BeC⁸⁺ at a bond length of 0.4: a two-sided bound from Temple's inequality, with a James–Coolidge function

Electrons 1 and 2 move around two fixed nuclei on the z axis: A, of charge 6, at z = −0.2, and B, of charge 4, at z = 0.2. Electron 1's distances from them are a₁ and b₁, electron 2's are a₂ and b₂, u is the distance between the electrons, and ∇ acts on the coordinates of both. E is the ground-state energy. In atomic units, without the constant Coulomb energy between A and B,
  H = −∇²/2 + V, with V = −6/a₁ − 6/a₂ − 4/b₁ − 4/b₂ + 1/u.
The task is to bound E from both sides, without a basis set. Proved bounds are rounded outwards at each step, starting from unrounded values, and the window comes from the printed bounds.

Use the prolate spheroidal coordinates λ₁ = (a₁ + b₁)/0.4 and μ₁ = (a₁ − b₁)/0.4, let p₁ = λ₁² − μ₁², and likewise for electron 2, so that V = 1/u − 50λ₁/p₁ − 50λ₂/p₂ + 10μ₁/p₁ + 10μ₂/p₂. The ground state is unique and positive, so it is a function of λ₁, μ₁, λ₂, μ₂ and u that is symmetric in 1 and 2. With Δ = ∇²,
  |∇λ₁|² = 25(λ₁² − 1)/p₁, |∇μ₁|² = 25(1 − μ₁²)/p₁, |∇u|² = 2, Δλ₁ = 50λ₁/p₁, Δμ₁ = −50μ₁/p₁, Δu = 4/u,
  ∇λ₁·∇u = (λ₁(p₁ − λ₂² − μ₂² + 25u²) + 2λ₂μ₁μ₂)/(2up₁),
  ∇μ₁·∇u = −(μ₁(−p₁ − λ₂² − μ₂² + 25u²) + 2λ₁λ₂μ₂)/(2up₁),
and likewise with 1 and 2 exchanged. The other products of gradients are 0.

Let E₁ be the next level among states of this form. On these states (H − E)(H − E₁) ≥ 0, as no level lies between. For a trial state with mean ⟨H⟩ < E₁ and variance σ² = ⟨H²⟩ − ⟨H⟩², that gives
  ⟨H⟩ − σ²/(E₁ − ⟨H⟩) ≤ E ≤ ⟨H⟩ (Temple's inequality).
E₁ may be replaced by a proved lower bound that is still above ⟨H⟩, but not by a variational estimate, which is too high. So first bound E₁ from below.

Leaving out the repulsion can only lower each level, and leaves sums of two orbital energies. The two orbitals have opposite angular momenta about the axis, and a larger angular momentum costs more. The lowest such state of this form is 1σ², and every other is at least as high as 1σ2σ or 1π².

To bound the orbital energies from below, let T = (k² − ∇²)/2 for one electron, and let −U be its attraction to the nuclei. By the Birman–Schwinger principle, it has as many levels below −k²/2 as kT⁻¹U has eigenvalues above k. For one nucleus of charge Z, that operator's eigenvalues are Z/n, and its eigenfunctions are the Sturmians of shell n, which are hydrogen-like orbitals that all have the exponent k. Keep the shells n ≤ N on each nucleus, and raise its other eigenvalues to Z/(N + 1). The result is the constant 10/(N + 1) plus an operator of finite rank, whose eigenvalues come from the Sturmians' overlaps, such as (1 + kR) exp(−kR) for two 1s Sturmians a distance R apart. Solving for k, separately for each parity in x and y, gives these lower bounds:
  orbital | N = 1 | N = 2 | N = 3
  1σ | −33.15 | −30.03 | −29.38
  2σ | −22.49 | −17.81 | −16.82
  1π | −12.51 | −11.05 | −10.86
Those for N = 3 were verified in interval arithmetic. They give −46.20 for 1σ2σ and −21.72 for 1π², which proves E₁ ≥ −46.2.

Now take ψ = P exp(−S), with P a polynomial and S = α(λ₁ + λ₂) + β(μ₁ + μ₂). Then
  Hψ = (WP + ∇S·∇P − ΔP/2) exp(−S), with W = V + ΔS/2 − |∇S|²/2.
If every term of P has a factor 1 + u/2 or u², the pole 1/u cancels. The variance is the mean square of Hψ/ψ − ⟨H⟩, the deviation of the local energy. The tables of regions show where that is large, but do not steer the search. Each round screens the unused terms in a fixed list of 46, with rough integrals and exponents. It shortlists the three that look best and, at random, up to three that look poorer, optimizes these more accurately, and keeps whichever gives the least σ². From round 4 on, it also keeps the runner-up, not counting near-ties, if that cuts σ² by a further 12% or so. For each state that is kept, P is optimized again after S is rounded. These rounds are only computed, and the last state is then treated rigorously.

Start with S = 1.36(λ₁ + λ₂) + 1.01(μ₁ + μ₂) and P = 1 + u/2.
Then ⟨H⟩ ≈ −53.01 and σ² ≈ 36. Temple's correction is about 36/6.8 ≈ 5.3.

Round 1. Of five regions, which may overlap, these have the largest shares of the variance:
  region | probability | share of σ² | mean deviation there
  an electron within 0.05 of a nucleus | 5% | 40% | −3
  μ₁μ₂ > 0.4 | 29% | 9% | 1.3
  μ₁μ₂ < −0.4 | 4% | 45% | −12
With the parameters that minimize σ² for each shortlisted term:
  term | its coefficient | ⟨H⟩ | σ²
  (1 + u/2)(λ₁μ₁² + λ₂μ₂²) | 0.33 | −53.98 | 16.9
  (1 + u/2)(μ₁ + μ₂) | no gain (meaning under about 1%)
  (1 + u/2)(μ₁² + μ₂²) | 0.42 | −54.15 | 4.75
  (1 + u/2)(λ₁μ₂² + λ₂μ₁²) | 0.19 | −54.08 | 14.6
  u³(μ₁² + μ₂²) | no gain
Keep (1 + u/2)(μ₁² + μ₂²). Rounded, S = 1.4(λ₁ + λ₂) + 0.47(μ₁ + μ₂) and P = (1 + u/2)(1 + 0.4(μ₁² + μ₂²)).
Then ⟨H⟩ ≈ −54.14 and σ² ≈ 4.9. Temple's correction is about 4.9/7.9 ≈ 0.62.

Round 2. Of five regions, which may overlap, these have the largest shares of the variance:
  region | probability | share of σ² | mean deviation there
  u < 0.2 | 13% | 28% | −1.8
  an electron within 0.05 of a nucleus | 4% | 30% | −2
  μ₁μ₂ > 0.4 | 18% | 28% | −1.4
With the parameters that minimize σ² for each shortlisted term:
  term | its coefficient | ⟨H⟩ | σ²
  u⁴(μ₁ + μ₂) | 0.24 | −54.15 | 4.59
  (1 + u/2)(λ₁²μ₂ + λ₂²μ₁) | −0.0067 | −54.15 | 4.61
  u² | −0.40 | −54.17 | 3.72
  u²(μ₁³ + μ₂³) | 0.26 | −54.16 | 3.64
  μ₁μ₂u² | −0.28 | −54.14 | 4.54
  (1 + u/2)(μ₁³ + μ₂³) | 0.070 | −54.16 | 3.51
Keep (1 + u/2)(μ₁³ + μ₂³). Rounded, S = 1.4(λ₁ + λ₂) + 0.54(μ₁ + μ₂) and P = (1 + u/2)(1 + 0.44(μ₁² + μ₂²) + 0.07(μ₁³ + μ₂³)).
Then ⟨H⟩ ≈ −54.16 and σ² ≈ 3.5. Temple's correction is about 3.5/8.0 ≈ 0.44.

Round 3. Of five regions, which may overlap, these have the largest shares of the variance:
  region | probability | share of σ² | mean deviation there
  u < 0.2 | 14% | 33% | −1.4
  an electron within 0.05 of a nucleus | 4% | 25% | −0.5
  μ₁μ₂ > 0.4 | 19% | 33% | −0.4
With the parameters that minimize σ² for each shortlisted term:
  term | its coefficient | ⟨H⟩ | σ²
  u²(λ₁²μ₁ + λ₂²μ₂) | 0.021 | −54.17 | 3.34
  (1 + u/2)(λ₁μ₂² + λ₂μ₁²) | 0.015 | −54.16 | 3.45
  u² | −0.37 | −54.18 | 2.60
  u²(λ₁μ₂ + λ₂μ₁) | 0.056 | −54.16 | 3.32
  u²(μ₁ + μ₂) | 0.24 | −54.17 | 2.98
  u²(λ₁ + λ₂) | −0.064 | −54.18 | 2.91
Keep u². Rounded, S = 1.38(λ₁ + λ₂) + 0.54(μ₁ + μ₂) and P = (1 + u/2)(1 + 0.43(μ₁² + μ₂²) + 0.06(μ₁³ + μ₂³)) − 0.4u².
Then ⟨H⟩ ≈ −54.18 and σ² ≈ 2.6. Temple's correction is about 2.6/8.0 ≈ 0.33.

Round 4. Of five regions, which may overlap, these have the largest shares of the variance:
  region | probability | share of σ² | mean deviation there
  u < 0.2 | 15% | 28% | −0.5
  an electron within 0.05 of a nucleus | 4% | 37% | −0.5
  μ₁μ₂ > 0.4 | 20% | 34% | 0.2
With the parameters that minimize σ² for each shortlisted term:
  term | its coefficient | ⟨H⟩ | σ²
  (1 + u/2)(λ₁μ₁² + λ₂μ₂²) | −0.050 | −54.18 | 2.36
  u²(λ₁μ₁ + λ₂μ₂) | 0.044 | −54.18 | 2.53
  (1 + u/2)(λ₁μ₁ + λ₂μ₂) | 0.024 | −54.18 | 2.47
  (1 + u/2)(μ₁²μ₂ + μ₁μ₂²) | −0.042 | −54.18 | 2.28
One more, within 2% of the best, is left out of the table.
Keep (1 + u/2)(μ₁²μ₂ + μ₁μ₂²). Rounded, S = 1.38(λ₁ + λ₂) + 0.52(μ₁ + μ₂) and P = (1 + u/2)(1 + 0.42(μ₁² + μ₂²) + 0.05(μ₁³ + μ₂³) − 0.04(μ₁²μ₂ + μ₁μ₂²)) − 0.4u².
Then ⟨H⟩ ≈ −54.18 and σ² ≈ 2.3. Temple's correction is about 2.3/8.0 ≈ 0.29.

Round 5. Of five regions, which may overlap, these have the largest shares of the variance:
  region | probability | share of σ² | mean deviation there
  an electron within 0.05 of a nucleus | 4% | 35% | −0.4
  μ₁μ₂ > 0.4 | 20% | 31% | 0.5
  μ₁μ₂ < −0.4 | 9% | 26% | −1.0
With the parameters that minimize σ² for each shortlisted term:
  term | its coefficient | ⟨H⟩ | σ²
  μ₁μ₂(1 + u/2) | −0.085 | −54.18 | 2.04
  u²(μ₁ + μ₂) | 0.069 | −54.18 | 2.24
  (1 + u/2)(λ₁μ₁² + λ₂μ₂²) | −0.043 | −54.18 | 2.10
  u⁴ | 0.11 | −54.18 | 2.23
  μ₁μ₂u² | −0.33 | −54.18 | 1.95
  λ₁λ₂(1 + u/2) | 0.013 | −54.18 | 2.22
Keep μ₁μ₂u². Rounded, S = 1.38(λ₁ + λ₂) + 0.53(μ₁ + μ₂) and P = (1 + u/2)(1 + 0.4(μ₁² + μ₂²) + 0.056(μ₁³ + μ₂³) − 0.04(μ₁²μ₂ + μ₁μ₂²)) − 0.4u² − 0.3μ₁μ₂u².
Then ⟨H⟩ ≈ −54.18 and σ² ≈ 2.0. Temple's correction is about 2.0/8.0 ≈ 0.25.

Round 6. With the parameters that minimize σ² for each shortlisted term:
  term | its coefficient | ⟨H⟩ | σ²
  u⁴(μ₁ + μ₂) | no gain
  λ₁λ₂(1 + u/2) | 0.014 | −54.18 | 1.89
  μ₁μ₂u³ | 0.61 | −54.19 | 1.83
  u²(λ₁μ₁μ₂ + λ₂μ₁μ₂) | 0.16 | −54.18 | 1.76
  (1 + u/2)(λ₁λ₂μ₁ + λ₁λ₂μ₂) | −0.0058 | −54.18 | 1.92
One more, within 2% of the best, is left out of the table.
Keep u²(λ₁μ₁μ₂ + λ₂μ₁μ₂). Rounded, S = 1.38(λ₁ + λ₂) + 0.53(μ₁ + μ₂) and P = (1 + u/2)(1 + 0.4(μ₁² + μ₂²) + 0.05(μ₁³ + μ₂³) − 0.05(μ₁²μ₂ + μ₁μ₂²)) − 0.4u² − μ₁μ₂u² + 0.16u²(λ₁μ₁μ₂ + λ₂μ₁μ₂).
Then ⟨H⟩ ≈ −54.18 and σ² ≈ 1.8. Temple's correction is about 1.8/8.0 ≈ 0.23.

Round 7. Of five regions, which may overlap, these have the largest shares of the variance:
  region | probability | share of σ² | mean deviation there
  u < 0.2 | 15% | 28% | 0.2
  an electron within 0.05 of a nucleus | 4% | 34% | −0.4
  μ₁μ₂ > 0.4 | 20% | 33% | 0.5
With the parameters that minimize σ² for each shortlisted term:
  term | its coefficient | ⟨H⟩ | σ²
  (1 + u/2)(λ₁μ₁² + λ₂μ₂²) | −0.040 | −54.19 | 1.61
  (1 + u/2)(λ₁μ₂ + λ₂μ₁) | −0.018 | −54.19 | 1.69
  (1 + u/2)(μ₁ + μ₂) | −0.047 | −54.18 | 1.74
  u²(μ₁³ + μ₂³) | 0.068 | −54.19 | 1.72
Keep (1 + u/2)(λ₁μ₁² + λ₂μ₂²). Rounded, S = 1.36(λ₁ + λ₂) + 0.53(μ₁ + μ₂) and P = (1 + u/2)(1 + 0.45(μ₁² + μ₂²) + 0.05(μ₁³ + μ₂³) − 0.04(μ₁²μ₂ + μ₁μ₂²) − 0.04(λ₁μ₁² + λ₂μ₂²)) − 0.4u² − 0.9μ₁μ₂u² + 0.14u²(λ₁μ₁μ₂ + λ₂μ₁μ₂).
Then ⟨H⟩ ≈ −54.19 and σ² ≈ 1.7. Temple's correction is about 1.7/8.0 ≈ 0.21.
In one more round, the best shortlisted term cuts σ² by less than 4%, so stop here.

For the last state kept, Neumann's expansion of 1/u reduces the integrals to one dimension, where they were enclosed in interval arithmetic. One term of (Hψ)² has a factor 1/u², which that expansion can't treat. It is the square of a vector's component along the line between the electrons, and where they are close it was bounded by the whole vector's square, which adds a little to the variance. The result is ⟨H⟩ ≈ −54.1863 and σ² ≤ 1.68. Temple's correction is at most 1.68/7.98 ≤ 0.211, which proves −54.398 ≤ E ≤ −54.186, a window of 0.21.